Sturmian bounds for He₇H₄¹⁷⁺ as a centred octahedron with a larger concentric tetrahedron

Nucleus 1 (charge 2) is at the origin; nuclei 2–7 (charge 2) are 0.8 from the origin along ±x, ±y and ±z; nuclei 8–11 (charge 1) are 1.2 from the origin along (1,1,1), (1,−1,−1), (−1,1,−1) and (−1,−1,1). They are held fixed. An electron in ℝ³, at distances r₁, …, r₁₁ from them, has H = −½Δ − 2/r₁ − … − 2/r₇ − 1/r₈ − 1/r₉ − 1/r₁₀ − 1/r₁₁ in atomic units. We enclose its ground energy E.

Bounds are rounded outwards (lower ones down, upper ones up), and the ratios Mv/v up for E's lower bound and down for its upper one. Gaps and percentages of −E come from the printed bounds.

The point group Td makes the sites within {2–7} and {8–11} equivalent. The table gives the distances Rᵢⱼ, the potential of the other charges Zⱼ, and ⟨H⟩ (rounded up) in each nucleus's own 1s orbital. Distances, overlaps and matrices are shown rounded, but used unrounded.
site | to 1 | to 2–7 | to 8–11 | Σ Zⱼ/Rᵢⱼ | 1s energy
1 | – | 0.8 (×6) | 1.2 (×4) | 18.3 | −18.6
2 | 0.8 | 1.13 (×4), 1.6 | 0.986 (×2), 1.79 (×2) | 14.0 | −15.3
8 | 1.2 | 0.986 (×3), 1.79 (×3) | 1.96 (×3) | 12.6 | −10.7
Site 1 gives E ≤ −18.6, and merging all 18 units of charge gives E ≥ −162.

In the inner product of −½Δ + k²/2, k/rᵢ = Σₙ Pᵢₙ/n, where Pᵢₙ projects on the n² Sturmians of shell n about site i (hydrogen orbitals, all with exponent k). So H ≥ −k²/2 exactly when K = Σ ZᵢPᵢₙ/n is at most k (Birman–Schwinger). Past shell N, replacing 1/n by 1/(N+1) raises K and gives a lower bound on E, while replacing it by 0 gives an upper bound. As Σₙ Pᵢₙ = 1, either leaves a finite matrix.

For N = 1, K ≤ 9 + ½Σ ZᵢPᵢ₁, and that sum's nonzero eigenvalues are those of Mᵢⱼ = S(Rᵢⱼ)Zⱼ, with the overlap S(R) = (1+kR)e^(−kR). For a positive v, the top one lies between the least and greatest (Mv)ᵢ/vᵢ (Collatz–Wielandt). At k = 10.1, S(0.8) = 0.0028, S(0.986) = 0.00052 and the rest are under 0.0005. With v = 1 the greatest ratio is 2.035. So K ≤ 9 + 2.035/2 ≤ 10.1, and E ≥ −51.005.
For the upper bound, K ≥ Σ ZᵢPᵢ₁. At k = 3.55, S(0.8) = 0.224, S(0.986) = 0.136, S(1.13) = 0.090, S(1.2) = 0.074, S(1.6) = 0.023, S(1.79) = 0.013 and S(1.96) = 0.0076. Here are M, with its columns summed over equivalent sites, and a v:
M | 1 | 2–7 | 8–11 | v | Mv/v
1 | 2 | 2.692 | 0.297 | 5 | 3.674
2 | 0.449 | 2.769 | 0.298 | 3 | 3.615
8 | 0.149 | 0.894 | 1.023 | 1 | 4.446
So K reaches 3.615 ≥ 3.55, and E ≤ −6.30125.

More shells, with k tuned, give these bounds in interval arithmetic. Only functions invariant under Td are needed, as the ground state is positive.
N | functions | tail 18/(N+1) | lower | upper | gap/(−E) | time
1 | 3 | 9 | −50.1 | −6.4 | 221% | 50 ms
2 | 8 | 6 | −27.6 | −10.6 | 86% | 40 ms
3 | 16 | 9/2 | −21.4 | −14.5 | 35% | 40 ms
4 | 29 | 18/5 | −20.2 | −17.5 | 14% | 40 ms
6 | 72 | 18/7 | −19.86 | −19.59 | 1.4% | 50 ms
8 | 144 | 2 | −19.817 | −19.741 | 0.38% | 0.1 s
12 | 403 | 18/13 | −19.798 | −19.775 | 0.12% | 0.5 s
16 | 866 | 18/17 | −19.7931 | −19.7837 | 0.048% | 1.9 s
20 | 1591 | 6/7 | −19.7915 | −19.7864 | 0.026% | 4.5 s
From N = 12 to 20 the gap falls like N^−2.9. The upper bound passes site 1's −18.6 by N = 6. An uncertified Ritz calculation in 536 Gaussians gives −19.7893.

A cut only misprices the weight beyond it. Here, uncertified, are the N = 20 trial state's weights ⟨Pᵢₙ⟩ in percent, the Gaussians' ⟨1/rᵢ⟩ = −∂E/∂Zᵢ, and the same derivative of the N = 2 lower bound.
site | n=1 | 2 | 3 | 4 | 5 | 6 | 7 | n>7 | ⟨1/rᵢ⟩ | at N=2
1 | 43.7 | 39.6 | 14.0 | 1.6 | 0.7 | 0.1 | 0.1 | 0.2 | 2.55 | 4.70
2 | 4.2 | 14.6 | 31.7 | 33.6 | 13.1 | 1.2 | 0.4 | 1.2 | 1.24 | 2.71
8 | 0.2 | 2.3 | 11.0 | 26.6 | 32.4 | 19.3 | 5.4 | 2.8 | 0.832 | 2.29
So ⟨−½Δ⟩ ≈ −19.79 + 2×2.55 + 12×1.24 + 4×0.832 ≈ 3.5. Cutting only some sites from 16 shells to 2 drops the lower bound from −19.80 to −23.11 for {2–7} (17% of −E), −21.72 for {8–11} (9.7%) and −19.82 for {1} (0.10%).

Multiplying every length by t, at N = 16, with the nuclear repulsion U ≥ 127.4/t:
t | E | gap/(−E) | E + U at least
0.25 | [−56.5261, −56.5202] | 0.010% | 453
0.5 | [−34.3663, −34.3598] | 0.019% | 220
0.75 | [−25.0018, −24.9942] | 0.030% | 144
1 | [−19.7931, −19.7837] | 0.048% | 107
1.25 | [−16.469, −16.456] | 0.079% | 85.4
1.5 | [−14.164, −14.148] | 0.11% | 70.7
2 | [−11.187, −11.160] | 0.24% | 52.5
E rises with t (Lieb–Simon), so each row's lower bound holds out to the next, starting from −162 at t = 0. That keeps E + U above He⁺'s −2 for all t ≤ 2.